The Hartree–Fock weight in arsabenzene, from energy moments

Arsabenzene, C₅H₅As, is the planar ring As–CH–CH–CH–CH–CH, numbered 1 to 6 in that order. The ring atoms lie on a circle in the yz plane, with z pointing from its centre to As1 and numbers increasing from +z towards +y, and outside bonds are radial. Its bonds, and their symmetric copies, are As1–C2 = 1.86, C2–C3 = 1.40, C3–C4 = 1.40 and C–H = 1.09 Å. Ĥ is the Coulomb Hamiltonian of 6 π electrons (62 more are frozen) in 6 orbitals: π₁² π₂² π₃² of Hartree–Fock (RHF) in cc-pVDZ, and the 3 virtual π combinations closest to the STO-3G space. Its rounded integrals define a finite-basis problem, not the continuum one. Energies are in mEh, with totals counted from E(RHF) = −2426.394 Eh. The Fock levels are π₁ −483 (25% on C4), π₂ −356 (27% each on C2 and C6), π₃ −303 (43% on As1), π₄ 138 (44% on As1), π₅ 225 (27% each on C3 and C5) and π₆ 410 (28% on C4). Percentages are uncertified weights of orbitals on atoms and, below, of vectors in excitations i → a of the RHF determinant (only the largest are listed).

ψ is the lowest of 95 ¹A₁ states (in C₂v), with energy E₀. Bound w = |⟨Φ|ψ⟩|², for the RHF determinant Φ, from its Lanczos coefficients a_k (diagonal) and b_k, which encode its energy moments, and a sharp floor under the second level. Bounds are rounded outwards. Widths are taken from the printed bounds; other table entries, intermediate steps and diagnostics use unrounded values.

As exceptions, (V/D)², the share of the variance and the share of the slack come from the printed numbers.

The second ¹A₁ level (53% π₃ → π₄), rounded down, is β = 228. A verified Cholesky factorization of Ĥ − β plus a rank-one term proves that only ψ lies below it (this step needs the whole matrix, and is not timed below). So w is Φ's whole weight below 228. These are the heaviest excitations in ψ, each with the norm V and mean energy D of its part of ĤΦ, and the first-order weight (V/D)² (all uncertified):
excitation | coupling V | energy D | (V/D)² | weight in ψ
π₂ π₃ → π₄ π₅ | 88 | 657 | 0.018 | 0.026
π₃² → π₄² | 68 | 465 | 0.021 | 0.025
π₂² → π₅² | 76 | 692 | 0.012 | 0.014
π₁ π₂ → π₅ π₆ | 84 | 1147 | 0.0054 | 0.012
π₁ π₃ → π₄ π₆ | 62 | 932 | 0.0044 | 0.011

Their V² make up 64% of the variance, b₁² = 212.22². With a₁ = 0, Cantelli's inequality gives w ≥ 228²/(228² + 212.22²) ≈ 0.535. Next, a₂ = 771.64, so the Ritz values are 385.82 ∓ √(385.82² + 212.22²) = −54.51 and 826.15. As E₀ is below the first, averaging (Ĥ − 826.15)² in Φ gives w ≤ (212.22² + 826.15²)/880.66² ≈ 0.939 (Gauss). For the other side, the pivots of the Lanczos matrix minus β start from d₁ = −228, with d₂ = 771.64 − 228 + 212.22²/228 = 741.2. Closing the chain with a* = β + b₂²/d₂ = 228 + 369.76²/741.2 = 412.5 makes β an eigenvalue, with the levels −78.7, 228 and 1034.8 (Gauss–Radau) and the lowest eigenvector (1, −0.3710, 0.2793). No spectrum with these moments has less weight below β (Chebyshev–Markov–Stieltjes), so w ≥ 1/(1 + 0.3710² + 0.2793²) ≈ 0.822.

Repeating this for 7 steps (0.3 ms to find a_k and b_k), the lowest levels also enclose E₀ (Lehmann, Ritz). The last column uses the uncertified w = 0.8961:
k | a_k | b_k | d_k | a* | E₀ ≥ | E₀ ≤ | w ≥ | w ≤ | width/(1 − w)
1 | 0 | 212 | −228 | 30 | −197.6 | 0 | 0.535 | 1 | 4.5
2 | 772 | 370 | 741 | 412 | −78.8 | −54.5 | 0.822 | 0.939 | 1.1
3 | 1062 | 562 | 649 | 714 | −69.0 | −63.1 | 0.871 | 0.911 | 0.38
4 | 1533 | 583 | 820 | 643 | −66.6 | −65.2 | 0.888 | 0.900 | 0.12
5 | 1473 | 443 | 830 | 464 | −65.91 | −65.72 | 0.8947 | 0.8967 | 0.019
6 | 1405 | 541 | 941 | 540 | −65.808 | −65.777 | 0.89585 | 0.89623 | 0.0037
7 | 1249 | 537 | 709 | 635 | −65.7948 | −65.7883 | 0.896024 | 0.896114 | 0.00087

At k = 3, 63% of the slack is in the lower bound, whose spectrum puts 0.077 at 228. The true second level has 0.00010, and the heaviest excited levels have 0.052 at 377 (49% π₃² → π₄²), 0.011 at 842 (28% π₁ π₃ → π₄ π₆) and 0.0044 at 902 (22% π₁ π₂ → π₅ π₆), uncertified. Lowering β to 81 or −7 would leave w ≥ 0.790 or 0.482. Knowing E₀ = −65.79 would give Eckart's w ≥ 228/293.79 ≈ 0.776, and Gordon's w ≤ 1/(1 + (65.79/212.22)²) ≈ 0.913, and then [0.880, 0.899] at k = 2, [0.8921, 0.8966] at k = 3 and [0.89521, 0.89615] at k = 4.